Ising triangle of three spins with a uniform cavity mode

With Pauli matrices X, Y, Z, and no cut-off on the quanta, whose energy is the unit,
H = h + a†a + gV(a + a†), g = 0.3,
h = 0.25(X₁ + X₂ + X₃) + 0.25(Z₁Z₂ + Z₁Z₃ + Z₂Z₃),
V = Z₁ + Z₂ + Z₃.
Enclose the lowest energy E.

Bounds are rounded outwards (lower ones down, upper ones up). Gaps come from the printed numbers.

h has the lowest level −0.86603. With |A|² = A†A, dropping |a + gV|² leaves h − 0.09V² ≥ −1.033, where
V² = 3 + 2(Z₁Z₂ + Z₁Z₃ + Z₂Z₃).
The bound ignores the commutators
C = [h, V] = −0.5i(Y₁ + Y₂ + Y₃),
D = [V, C] = −X₁ − X₂ − X₃,
C†C = 0.75 + 0.5(Y₁Y₂ + Y₁Y₃ + Y₂Y₃).

Eigenstates have ⟨[H, Va]⟩ = ⟨(C − V)a − gV²⟩ = 0. Adding cg times this and its adjoint turns the square into |a + g(1 − c)V − gcC|², and leaves h − g²[(1 + c²)V² − c(1 − c)D + c²C†C]. Its lowest level, a lower bound on E for any c, is at least −1.006 at c = 0.15, −1.002 at 0.2, −1.002 at 0.25, −1.004 at 0.3 and −1.017 at 0.4 (near the best of eleven values tried, 6 ms in all). For c = 0.25 the operator is
h − 0.095625V² + 0.016875D − 0.005625C†C = −0.29109375 + 0.233125(X₁ + X₂ + X₃) − 0.0028125(Y₁Y₂ + Y₁Y₃ + Y₂Y₃) + 0.05875(Z₁Z₂ + Z₁Z₃ + Z₂Z₃).

The adiabatic bound works with the coordinate q = (a + a†)/2 instead. The zero-point energy of an oscillator of frequency κ gives a†a ≥ (1 − κ²)q² − (1 − κ)/2, and what is left can be minimized at each q. The lowest level of h + 0.6qV is concave in q, so it lies above its chords, and its slope is at most 1.8 in size. At q = 0, ±0.2, …, ±1.2 it is at least −0.867, −0.892, −0.964, −1.082, −1.245, −1.456, −1.711. With κ = 0.6 the worst piece is −0.867 − 0.125q + 0.64q² − 0.2, at q ≈ 0.098, so E ≥ −1.074. A finer and wider grid gives −1.057 at κ = 0.65, and a coherent state at q = 0 gives E ≤ −0.866.

Ritz gives −0.941 with 1 quantum, −0.9539 with 2 and −0.956987 with 4. From below, E ≥ x if every 8×8 pivot Fₙ = h + n − x − (n + 1)g²VFₙ₊₁⁻¹V is positive, where a completed square shows Fₙ ≥ n/2 for large n. With that and Ritz at 15 quanta, E is in [−0.9570615, −0.9570614] (20 ms). Relative to the shift from h's level (≈ 0.0910) the gaps are 83% (square), 49% (commutator) and 110% (adiabatic).

uncertified means | h | V² | D | C†C
lowest level at c = 0 | −0.82 | 2.32 | 2.96 | 0.94
at c = 0.25 | −0.82 | 2.35 | 2.96 | 0.93
Ritz state, with ⟨a†a⟩ ≈ 0.077 | −0.80 | 2.11 | 2.74 | 1.15

As g varies, with the lower bounds on the left:
g | square | commutator (c) | adiabatic (κ) | E | coherent state
0.075 | −0.875 | −0.873 (0.25) | −0.877 (0.98) | [−0.871, −0.870] | −0.866
0.15 | −0.902 | −0.895 (0.25) | −0.907 (0.92) | [−0.886, −0.885] | −0.866
0.225 | −0.952 | −0.934 (0.25) | −0.966 (0.82) | [−0.912, −0.911] | −0.866
0.3 | −1.033 | −1.002 (0.25) | −1.057 (0.65) | [−0.958, −0.957] | −0.866
0.45 | −1.450 | −1.413 (0.15) | −1.667 (0.15) | [−1.292, −1.291] | −1.204
0.6 | −2.615 | −2.605 (0.05) | −3.029 (0.1) | [−2.555, −2.554] | −2.546